Building a superpotential for a sum of two powers, one function at a time

In the continuum in three dimensions, H = −∇² + V(r) (ħ = 1, mass ½), with V(r) = r³ + 4√r. Bound the lowest level E with ℓ = 0 and with ℓ = 1 by factorizing H. Errors are relative to the kinetic energy.

Bounds are rounded outwards (lower ones down, upper ones up). Errors come from the printed numbers, unless stated otherwise.

For ℓ = 0 and any φ(r), let A = d/dr − 1/r + φ. On reduced radial functions H = A†A + L, where L = V + φ′ + 2φ/r − φ², so E ≥ inf L (Barta), as A†A ≥ 0. If the solution of Au = 0 has a finite norm and energy, it gives the upper bound ⟨L⟩. Maximizing inf L is a convex problem. Of 35 candidate terms, each step adds the one that does best and can be rounded and proved in interval arithmetic, with near ties going to the shorter formula. A few of the others, picked by rank, are compared with it, using unrounded and uncertified optima. The tables give each step's bounds, L at a few radii, and the time to round and prove the lower bound. Errors are measured from the middle of the node count's interval.

1. Alone, r e^(−0.5r) leaves an error of 28%. Using r/√(1 + r²) instead would make it about the same, and using √r instead would make it 1.1 times as large. With φ = 2.3r e^(−0.5r), L = 4√r + r³ + 6.9e^(−0.5r) − 1.15r e^(−0.5r) − 5.29r²e^(−r) ≥ 6.51, tightest at r ≈ 0.93.
2. Adding r e^(−r²) removes 51% of the error. That gain would be 99% as large with r/(1 + r²), under 1% with √(2 + r) and under 1% with a constant. With φ = 3.2r e^(−0.5r) − 0.9r e^(−r²), L = 4√r + r³ + 9.6e^(−0.5r) − 1.6r e^(−0.5r) − 10.24r²e^(−r) − 2.7e^(−r²) + 1.8r²e^(−r²) + 5.76r²e^(−r(0.5 + r)) − 0.81r²e^(−2r²) ≥ 6.86, tightest at r ≈ 1.2.
3. Adding r e^(−0.25r²) removes 65% of the error. That gain would be 81% as large with r/(4 + r²), 74% with a constant and 49% with r. With φ = 6r e^(−0.5r) − 1.3r e^(−r²) − 1.966r e^(−0.25r²), φ′ = (6 − 3r)e^(−0.5r) + 1.3(2r² − 1)e^(−r²) + 0.983(r² − 2)e^(−0.25r²) and L ≥ 7.08, tightest at r ≈ 0.65 and 1.3.
4. Adding r/√(0.25 + r²) removes 85% of the error. That gain would be 99% as large with r/(0.25 + r²). With φ = 11.4r e^(−0.5r) − 0.55r e^(−r²) − 4.5r e^(−0.25r²) − 1.753r/√(0.25 + r²), φ′ = 5.7(2 − r)e^(−0.5r) + 0.55(2r² − 1)e^(−r²) + 2.25(r² − 2)e^(−0.25r²) − 3.506/(1 + 4r²)^(3/2) and L ≥ 7.181, tightest at r ≈ 0.41, 0.87 and 1.6.
5. Adding r/(4 + r²) removes 56% of the error. That gain would be 96% as large with r. With φ = 6.2r e^(−0.5r) − 0.58r e^(−r²) − 4.65r e^(−0.25r²) − 0.809r/√(0.25 + r²) + 12.18r/(4 + r²), φ′ = 3.1(2 − r)e^(−0.5r) + 0.58(2r² − 1)e^(−r²) + 2.325(r² − 2)e^(−0.25r²) − 1.618/(1 + 4r²)^(3/2) − 12.18(2 + r)(r − 2)/(4 + r²)² and L ≥ 7.191, tightest at r ≈ 0.37 and 0.86.

A validated node count gives 7.19880 < E < 7.19881, with a kinetic energy near 2.49.
step | lower | error | upper | error | L(0.1) | L(0.49) | L(0.84) | L(1.3) | L(2) | time
1 | 6.51 | 28% | u ∉ L² | – | 7.67 | 7.10 | 6.55 | 7.14 | 12.49 | 20 ms
2 | 6.86 | 14% | u ∉ L² | – | 7.54 | 7.26 | 7.04 | 6.92 | 10.70 | 60 ms
3 | 7.08 | 4.8% | u ∉ L² | – | 8.33 | 7.15 | 7.12 | 7.09 | 8.94 | 90 ms
4 | 7.181 | 0.72% | u ∉ L² | – | 7.951 | 7.186 | 7.182 | 7.191 | 7.426 | 0.2 s
5 | 7.191 | 0.31% | u ∉ L² | – | 7.413 | 7.1954 | 7.1911 | 7.1953 | 7.378 | 0.3 s

Refitting without one term multiplies the final unrounded error by 15 (r e^(−0.5r)), 9.1 (r e^(−r²)), 20 (r e^(−0.25r²)), 6.5 (r/√(0.25 + r²)) and 2.2 (r/(4 + r²)). At step 4 the dual optimum (uncertified), the lowest-energy distribution that these terms can't rule out, puts probabilities 0.265, 0.561 and 0.174 at r ≈ 0.404, 0.895 and 1.53. Its ⟨r⟩ ≈ 0.875 and ⟨V⟩ ≈ 4.70 compare with the true 0.875 and 4.71.

For ℓ = 1, L = V + φ′ + 4φ/r − φ².

1. Alone, r e^(−0.2r) leaves an error of 12%. Using r/√(4 + r²) instead would make it 1.3 times as large, and using r e^(−0.04r²) instead would make it 1.7 times as large. With φ = 2r e^(−0.2r), L = 4√r + r³ + 10e^(−0.2r) − 0.4r e^(−0.2r) − 4r²e^(−0.4r) ≥ 10, tightest at r ≈ 0 and 1.2.
2. Adding r/√(4 + r²) removes 56% of the error. That gain would be 83% as large with r e^(−0.25r²). With φ = 16r e^(−0.2r) − 25.4r/√(4 + r²), L = 4√r + r³ + 80e^(−0.2r) − 3.2r e^(−0.2r) − 127/√(4 + r²) − 256r²e^(−0.4r) + 812.8r²e^(−0.2r)/√(4 + r²) − 645.16r²/(4 + r²) + 25.4r²/(4 + r²)^(3/2) ≥ 10.29, tightest at r ≈ 1.1.
3. Adding r/√(0.25 + r²) removes 90% of the error. That gain would be 97% as large with r/(0.25 + r²). With φ = 11.5r e^(−0.2r) − 16.15r/√(4 + r²) − 0.63r/√(0.25 + r²), φ′ = 2.3(5 − r)e^(−0.2r) − 64.6/(4 + r²)^(3/2) − 1.26/(1 + 4r²)^(3/2) and L ≥ 10.498, tightest at r ≈ 0.81 and 1.6.

A validated node count gives 10.5211 < E < 10.5212, with a kinetic energy near 4.18.
step | lower | error | upper | error | L(0.4) | L(0.78) | L(1.1) | L(1.6) | L(2) | time
1 | 10 | 12% | u ∉ L² | – | 11.13 | 10.51 | 10.08 | 10.55 | 12.63 | 20 ms
2 | 10.29 | 5.5% | u ∉ L² | – | 12.62 | 10.62 | 10.30 | 10.40 | 10.40 | 70 ms
3 | 10.498 | 0.55% | u ∉ L² | – | 10.532 | 10.499 | 10.509 | 10.499 | 10.714 | 0.2 s

At step 3 the dual optimum (uncertified), the lowest-energy distribution that these terms can't rule out, puts probabilities 0.52 and 0.48 at r ≈ 0.807 and 1.56. Its ⟨r⟩ ≈ 1.17 and ⟨V⟩ ≈ 6.36 compare with the true 1.17 and 6.34.